Uncertainty principles compared for a three-term power-law potential on the half-line

A particle on the half-line x > 0, with ψ(0) = 0, has H = −d²/dx² + V with V = x/4 − 16/x + 2/x² (ħ²/2m = 1). E₀ is its lowest energy. Find which inequalities for the kinetic energy T bound E₀, and how well.

Bounds are rounded outwards (lower ones down, upper ones up). Gaps and percentages come from the rounded numbers as printed.

Writing ψ = xf(x) makes f a radial function in 3 dimensions, with ∇²f = f″ + 2f′/x and weight x².

The radial field x^q has divergence (q + 2)x^(q − 1), so Cauchy–Schwarz gives 4T⟨x^(2q)⟩ ≥ (q + 2)²⟨x^(q − 1)⟩². The power means ⟨x^k⟩^(1/k) grow with k.

Hardy, q = −1. T ≥ (1/4)⟨1/x²⟩, so H ≥ U = x/4 − 16/x + 9/(4x²), and
  x²(U + 57/2) = x³/4 + 57x²/2 − 16x + 9/4 = (256/9)(x − 9/32)² + x³/4 + x²/18 ≥ 0
gives E₀ ≥ −57/2 = −28.5.

Coulomb, q = 0. With s = 1/⟨1/x⟩, T ≥ 1/s², while ⟨x⟩ ≥ s, ⟨1/x⟩ = 1/s and ⟨1/x²⟩ ≥ 1/s². So ⟨H⟩ ≥ F = s/4 − 16/s + 3/s², and
  s²(F + 64/3) = s³/4 + 64s²/3 − 16s + 3 = (64/3)(s − 3/8)² + s³/4 ≥ 0
gives E₀ ≥ −64/3 > −21.334.

Heisenberg, q = 1. With s = √⟨x²⟩, T ≥ 9/(4s²). But ⟨x⟩ ≤ s and ⟨1/x⟩ ≥ 1/s point the wrong way for x/4 and −16/x, so the minimum of s/4 − 16/s + 17/(4s²), about −14.93, is not shown to be a bound. Numerically it lies above E₀.

Sharing T. A share α holds off the attraction, as αT − 16⟨1/x⟩ ≥ −64/α by q = 0, and the rest uses q = 1/2, with s = ⟨x⟩ and T ≥ 25/(16s²). The best share is near 1. For α = 15/16 the rest is at least F = s/4 + 537/(256s²), and
  s²(F − 15/16) = s³/4 − 15s²/16 + 537/256 = (s − 5/2)²(s/4 + 5/16) + 37/256 ≥ 0
gives E₀ ≥ −1024/15 + 15/16 = −16159/240 > −67.330.

Upper bound. The mean energy of any trial state is at least E₀. The state f = x e^(−ax) has ⟨xⁿ⁺¹⟩/⟨xⁿ⟩ = (n + 5)/(2a), and kinetic energy a²/3. So ⟨H⟩ = a²/3 + 5/(8a) − 8a + 2a²/3, which has a minimum near a = 4.02, and a = 4 gives E₀ ≤ 16/3 + 5/32 − 32 + 32/3 = −507/32 < −15.843.

So −21.334 ≤ E₀ ≤ −15.843, a gap of 34% of the zero-point energy (16.1). Numerically (uncertified) E₀ ≈ −15.8442. On the same scale the lower bounds −28.500, −21.334 and −67.330 miss it by 79%, 34% and 320%, and the upper by 0.0075%.